Grand potential of free fermions on the stacked trellis lattice with two types of bond at T = 1

The infinite stacked trellis lattice has sites A and B in each cell (r₁,r₂,r₃). With a bare letter meaning cell 0, the bonds of type 1 are the translates of A–A(0,0,1), A–B, A–B(−1,0,0), A–B(0,−1,0) and B–B(0,0,1); those of type 2 are the translates of A–A(1,0,0) and B–B(1,0,0). Spinless fermions hop with the one-particle matrix h, whose elements are −3 on type 1 and −1 on type 2, with site energies 1 on A and −1 on B measured from the chemical potential. With Boltzmann's constant 1, bound W = −T ln 2 − Ω, where Ω is the grand potential per site.

Bounds are rounded outwards (lower ones down, upper ones up), and the gaps between them come from the printed numbers.

Over h's eigenvalues ε, Ω = ⟨ε⟩/2 − T⟨ln 2cosh(ε/2T)⟩. So W is the mean of g(x) = ln cosh((1/2)√x) over the spectrum of x = h². As a sum of T ln(1 + x/ν²) over Matsubara frequencies ν, g has derivatives of alternating sign. The largest absolute row sum of h is 18, so x ≤ 324.

Summing the squares in a row of hᵏ gives the diagonal of h²ᵏ.
At A, h²: 5×3² + 3×1² = 48; h⁴: 48² + 6×18² + 6×9² + 2×7² + 12×6² + 2×1² = 5266; h⁶: 2×351² + 3×318² + 2×132² + 14×81² + 4×63² + 15×54² + 2×36² + 34² + 16×27² + 2×24² + 4×18² + 8×9² + 2×1² = 754602.
At B, h²: 5×3² + 3×1² = 48; h⁴: 48² + 6×18² + 2×11² + 6×9² + 12×6² + 2×1² = 5410; h⁶: 2×351² + 3×318² + 2×150² + 142² + 4×99² + 14×81² + 15×54² + 6×36² + 2×30² + 16×27² + 8×9² + 2×1² = 811626.

For k = 0, 1, …, the moments mₖ = ⟨xᵏ⟩ begin 1, 48, 5338, 783114, 134998974, 26032553728, 5447955840694. The means of (324 − x)xᵏ begin 276, 10214, 946398, 118729962, 17707113848, 2986591567178.

A Gauss, Radau or Lobatto rule replaces the spectrum by a few weighted nodes with the same moments up to order K, fixing none, one or both ends of x's range as nodes. The others are the roots of a polynomial that is orthogonal under the weight which vanishes at those ends. The rule integrates a Hermite interpolant of g, whose remainder has one sign, so rules with a node at 0 give lower bounds and the others upper bounds.
K = 1: Lobatto gives (23/27) g(0) + (4/27) g(324), so W ≥ 1.230.
   Gauss gives g(48), so W ≤ 2.772.
K = 2: Radau gives 0.5684 g(0) + 0.4316 g(2669/24), so W ≥ 1.976.
   Radau gives 0.9617 g(5107/138) + 0.03830 g(324) ≈ 2.261 + 0.318, so W ≤ 2.579.
K = 3: Lobatto gives 0.5116 g(0) + 0.4765 g(92.66) + 0.01188 g(324) ≈ 0 + 1.9631 + 0.0987, so W ≥ 2.061.
   Gauss, from the roots of 1517x² − 263445x + 4547614, gives 0.7881 g(19.44) + 0.2119 g(154.2) ≈ 1.201 + 1.169, so W ≤ 2.370.
K = 4: Radau, from the roots of x² − 252.846x + 11803.7, gives 0.4240 g(0) + 0.47993 g(61.777) + 0.096047 g(191.07) ≈ 0 + 1.5536 + 0.5972, so W ≥ 2.150.
   Radau, from the roots of x² − 147.265x + 2020.90, gives 0.7278 g(15.32) + 0.2673 g(131.9) + 0.004895 g(324) ≈ 0.934 + 1.350 + 0.041, so W ≤ 2.325.

Gaps are relative to the last row's midpoint, W ≈ 2.23, and some odd K are skipped.
K | W ≥ | W ≤ | gap/W
5 | 2.176 | 2.280 | 4.7%
6 | 2.203 | 2.266 | 2.8%
7 | 2.211 | 2.250 | 1.7%
8 | 2.220 | 2.245 | 1.1%
10 | 2.2272 | 2.2369 | 0.43%
12 | 2.2298 | 2.2338 | 0.18%
14 | 2.2308 | 2.2326 | 0.081%
These rules and 14 exact moments took 0.2 s. The high-temperature series begins with about 6.000 − 27.80 + 271.9 − 3557 ≈ −3307, with growing terms. Over a range of T, K = 8 gives:
T | W ≥ | W ≤
4 | 1.217578 | 1.217584
2 | 1.7874 | 1.7888
1 | 2.220 | 2.245
1/2 | 2.467 | 2.549
1/4 | 2.592 | 2.721

Now reverse the hopping's sign on the B–B(1,0,0) bonds.
h²: 5×3² + 3×1² = 48; h⁴: 48² + 6×18² + 6×9² + 2×7² + 6×6² + 2×1² = 5050; h⁶: 2×351² + 306² + 2×300² + 14×81² + 2×78² + 70² + 4×63² + 54² + 2×48² + 12×27² + 2×24² + 8×9² + 2×6² + 4×3² + 2×1² = 663018.
The moments become 1, 48, 5050, 663018, 98591742, 15937034848, …, first differing at m₂. With the same K for both models, it takes K = 11 to prove that this lowers Ω, by W ≥ 2.2350 against the old bound, W ≤ 2.2346.